Temple and Schur bounds for Fe₄ as a sulfide-bridged chain

Sites 1, 4 are Fe³⁺ (s = 5/2); sites 2, 3 are Fe²⁺ (s = 2). H = Σ J Sᵢ·Sⱼ over 3 bonds (model values, cm⁻¹):
J = 100 on 1–2, 3–4
J = 50 on 2–3
Bound E(S), the lowest energy of total spin S, and find the ground state's spin.

Bounds are rounded outwards (lower ones down, upper ones up), and the squared elements w and the terms of Schur's sum are rounded up. Errors and differences come from the printed numbers.

With S(…) summing spins, H is H₀ = 100 S₁·S₂ + 100 S₃·S₄ plus V = 50 S₂·S₃. If S(1,2) and S(3,4) have spins a and b, H₀ has Kambe's levels ε = 50 a(a+1) + 50 b(b+1) − 1475. Also 50 S₂·S₃ ≥ −50×2×(2 + 1) = −300.

By Weyl, a sector's nth level is at least its nth ε − 300; ρ is this bound for n = 2. Its first Kambe state has ⟨H⟩ = η ≥ E, where each bond of V adds J × projection factors × the dot product of the groups it joins. V's squared elements w to other states follow from 6j symbols, and only nonzero ones are listed. Temple gives E ≥ η − Σw/(ρ − η) if η < ρ. The Schur complement gives E ≥ L if L < ρ and Σ w/(ε − 300 − L) ≤ η − L.

S = 0, 5 multiplets: (a, b) = (1/2, 1/2) at ε = −1400, (3/2, 3/2) at −1100, (5/2, 5/2) at −600, (7/2, 7/2) at 100, …
  η = −1400 + 50×(−4/3)×(−4/3)×(−3/4) = −4400/3, between −1466.67 and −1466.66, and ρ = −1400.
  To (3/2, 3/2) at −1100: w = 50²×98/9 < 27223
  Temple: E ≥ −1466.67 − 27223/66.66 ≥ −1875.1, worse than Weyl's −1700.
  Schur: L = −1601.7 works, as 27223/201.7 ≤ 134.97 ≤ 135.03.

S = 1, 13 multiplets: (a, b) = (1/2, 1/2) at ε = −1400, (1/2, 3/2) at −1250, (3/2, 1/2) at −1250, (3/2, 3/2) at −1100, …
  η = −1400 + 50×(−4/3)×(−4/3)×(1/4) = −12400/9, between −1377.78 and −1377.77, and ρ = −1550.
  To (1/2, 3/2) at −1250: w = 50²×224/81 < 6914
  To (3/2, 1/2) at −1250: w = 50²×224/81 < 6914
  To (3/2, 3/2) at −1100: w = 50²×490/81 < 15124
  Temple fails, as η ≥ ρ.
  Schur: L = −1626.2 works, as 6914/76.2 + 6914/76.2 + 15124/226.2 ≤ 90.74 + 90.74 + 66.87 = 248.35 ≤ 248.42.

S = 2, 18 multiplets: (a, b) = (1/2, 3/2) at ε = −1250, (3/2, 1/2) at −1250, (3/2, 3/2) at −1100, (1/2, 5/2) at −1000, …
  η = −1250 + 50×(−4/3)×(2/15)×(3/4) = −3770/3, between −1256.67 and −1256.66. The lowest ε is degenerate, so Weyl's E ≥ −1550 stands.

S = 3, 20 multiplets: (a, b) = (3/2, 3/2) at ε = −1100, (1/2, 5/2) at −1000, (5/2, 1/2) at −1000, (3/2, 5/2) at −850, …
  η = −1100 + 50×(2/15)×(2/15)×(9/4) = −1098, and ρ = −1300.
  To (1/2, 5/2) at −1000: w = 50²×28/5 = 14000
  To (5/2, 1/2) at −1000: w = 50²×28/5 = 14000
  To (3/2, 5/2) at −850: w = 50²×64/625 = 256
  To (5/2, 3/2) at −850: w = 50²×64/625 = 256
  To (5/2, 5/2) at −600: w = 50²×1296/625 = 5184
  Temple fails, as η ≥ ρ.
  Schur: L = −1397.6 works, as 14000/97.6 + 14000/97.6 + 256/247.6 + 256/247.6 + 5184/497.6 ≤ 143.45 + 143.45 + 1.04 + 1.04 + 10.42 = 299.4 ≤ 299.6.

Diagonalization certifies −1533.764 ≤ E(0) ≤ −1533.763. Errors from that upper end, relative to η − E ≈ −1466.66 + 1533.763 = 67.103, with Schur and Ritz keeping the lowest Kambe states exactly:
  Weyl: ≥ −1700 (248%)
  Temple: ≥ −1875.1 (509%)
  1 state: ≥ −1601.7 (101%), ≤ −1466.66 (100%)
  2 states: ≥ −1535.2 (2.1%), ≤ −1530.4 (5.0%)
  3 states: ≥ −1533.768 (<0.01%), ≤ −1533.730 (0.049%)
Second-order perturbation theory, −1466.66 − 27223/300 ≈ −1557.4, is too low by 35% of η − E.

For other spins Weyl gives E(4) ≥ −1150 from (3/2, 5/2), E(5) ≥ −900 from (5/2, 5/2), E(6) ≥ −550 from (5/2, 7/2), and no less for the rest. That leaves S = 0, 1 and 2 open. With every sector diagonalized, E(0) ≤ −1533.763 and any other spin has E ≥ −1499.38, so 0 is lowest, by at least 34.383 cm⁻¹.